Sharing out the kinetic energy in H₅⁴⁺ as a piece of the body-centred cubic lattice

Nuclei 1–5, each of charge 1, are fixed at (0,0,1), (1,1,0), (2,2,1), (3,3,2) and (4,2,3), in units of 1.2/√3. An electron in ℝ³, at distances r₁, …, r₅ from them, has H = −½Δ − 1/r₁ − … − 1/r₅ in atomic units. How well do fragments of fewer than 5 nuclei bound its ground energy E from below?

Bounds are rounded outwards (lower ones down, upper ones up). Gaps, and the percentages of them closed, come from the printed bounds.

The point group C₂ makes the sites within {1,5} and {2,4} equivalent. The distances are
site | to 1 | to 2 | to 3 | to 4 | to 5
1 | 0 | 1.2 | 1.96 | 3.02 | 3.39
2 | 1.2 | 0 | 1.2 | 2.4 | 3.02
3 | 1.96 | 1.2 | 0 | 1.2 | 1.96

If H is an average of Hamiltonians with charges on fewer sites, E is at least the average of their ground energies, since H's ground state is a trial state for each of these fragments. If each fragment's weight is shared among its images under C₂, it's enough to match the total charges 2 on {1,5}, 2 on {2,4} and 1 on {3}. Single atoms do best with charge 5 each and the weights 2/5, 2/5 and 1/5, which gives E ≥ −12.5. For more sites, a search with linear programs picks weights, and charges in steps of 0.5. Beyond pairs it skips some sets of sites, favouring the most spread out. Pairs are certified in spheroidal coordinates, larger fragments by Birman–Schwinger.

With nearest-neighbour pairs:
−½Δ − 3/r₁ − 2/r₂ (sites 1.2 apart) ≥ −6.257, weight 2/3
−½Δ − 2/r₂ − 3/r₃ (sites 1.2 apart) ≥ −6.257, weight 1/3
The charges add up: (2/3)(3) = 2 on {1,5}; (2/3)(2) + (1/3)(2) = 2 on {2,4}; (1/3)(3) = 1 on {3}. So E ≥ −(2/3)(6.257) − (1/3)(6.257) ≥ −6.257.

With all pairs:
−½Δ − 2.5/r₁ − 2.5/r₃ (sites 1.96 apart) ≥ −4.565, weight 2/5
−½Δ − 2.5/r₁ − 2.5/r₄ (sites 3.02 apart) ≥ −3.976, weight 2/5
−½Δ − 2.5/r₂ − 2.5/r₄ (sites 2.4 apart) ≥ −4.242, weight 1/5
The charges add up: (2/5)(2.5) + (2/5)(2.5) = 2 on {1,5}; (2/5)(2.5) + (1/5)(5) = 2 on {2,4}; (2/5)(2.5) = 1 on {3}. So E ≥ −(2/5)(4.565) − (2/5)(3.976) − (1/5)(4.242) ≥ −4.265.

With triples:
−½Δ − 1.5/r₁ − 1.5/r₂ − 2/r₄ (sites 1.2, 3.02, 2.4 apart) ≥ −3.399, weight 8/23
−½Δ − 2/r₁ − 1.5/r₃ − 1.5/r₄ (sites 1.96, 3.02, 1.2 apart) ≥ −3.540, weight 12/23
−½Δ − 1.5/r₁ − 1.5/r₃ − 1.5/r₅ (sites 1.96, 3.39, 1.96 apart) ≥ −2.770, weight 2/23
−½Δ − 2/r₁ − 2/r₃ − 2/r₅ ≥ −4.153, weight 1/23
The charges add up: (8/23)(1.5) + (12/23)(2) + (2/23)(3) + (1/23)(4) = 2 on {1,5}; (8/23)(3.5) + (12/23)(1.5) = 2 on {2,4}; (12/23)(1.5) + (2/23)(1.5) + (1/23)(2) = 1 on {3}. So E ≥ −(8/23)(3.399) − (12/23)(3.540) − (2/23)(2.770) − (1/23)(4.153) ≥ −3.451.

With quadruples:
−½Δ − 1.5/r₁ − 1/r₂ − 1/r₃ − 1.5/r₄ (sites 1.2, 1.96, 3.02, 1.2, 2.4, 1.2 apart) ≥ −3.381, weight 14/23
−½Δ − 1/r₁ − 1/r₂ − 1/r₃ − 1.5/r₅ (sites 1.2, 1.96, 3.39, 1.2, 3.02, 1.96 apart) ≥ −2.712, weight 6/23
−½Δ − 1.5/r₁ − 1/r₂ − 1.5/r₃ − 2/r₅ ≥ −3.942, weight 2/23
−½Δ − 1.5/r₁ − 1.5/r₂ − 1.5/r₄ − 1.5/r₅ (sites 1.2, 3.02, 3.39, 2.4, 3.02, 1.2 apart) ≥ −3.748, weight 1/23
The charges add up: (14/23)(1.5) + (6/23)(2.5) + (2/23)(3.5) + (1/23)(3) = 2 on {1,5}; (14/23)(2.5) + (6/23)(1) + (2/23)(1) + (1/23)(3) = 2 on {2,4}; (14/23)(1) + (6/23)(1) + (2/23)(1.5) = 1 on {3}. So E ≥ −(14/23)(3.381) − (6/23)(2.712) − (2/23)(3.942) − (1/23)(3.748) ≥ −3.272.

All 5 nuclei together, with 11 Sturmian shells each, give −3.1366 ≤ E ≤ −3.1309 in 1.6 s. Gaps are measured from −3.1309.
fragments | site sets tried | lower | gap/(−E) | previous gap closed | added time
atoms | 3 | −12.5 | 299% | – | –
nearest-neighbour pairs | 2 | −6.257 | 100% | 67% | 0.1 s
all pairs | 6 | −4.265 | 36% | 64% | 0.1 s
triples | 5 | −3.451 | 10% | 72% | 16 s
quadruples | 3 | −3.272 | 4.5% | 56% | 16 s

By weight, the chosen pairs are 2.47 apart, against 2.06 over all 10 pairs. Searching again without one pair and its equivalents takes −4.265 to −4.643 for {1,3}, −4.438 for {2,4} and −4.298 for {1,4}. The pair bound lets each fragment choose its own state, with these uncertified moments:
state | ⟨−½Δ⟩ | ⟨1/r⟩ at 1,5 | ⟨1/r⟩ at 2,4 | ⟨1/r⟩ at 3
{1,3}, charges 2.5, 2.5 | 2.75 | 1.46 | – | 1.46
{1,4}, charges 2.5, 2.5 | 3.01 | 1.40 | 1.40 | –
{2,4}, charges 2.5, 2.5 | 2.87 | – | 1.42 | –
all 5 | 0.96 | 0.585 | 0.865 | 1.20
On average they pay 2.88 of kinetic energy for 7.15 of attraction, where the real state pays 0.96 for 4.1.

The nuclei repel by at least 5.727, so the −4.265 from all pairs, unlike the atoms' bound, puts this geometry above −0.5, the energy of hydrogen and 4 distant bare nuclei.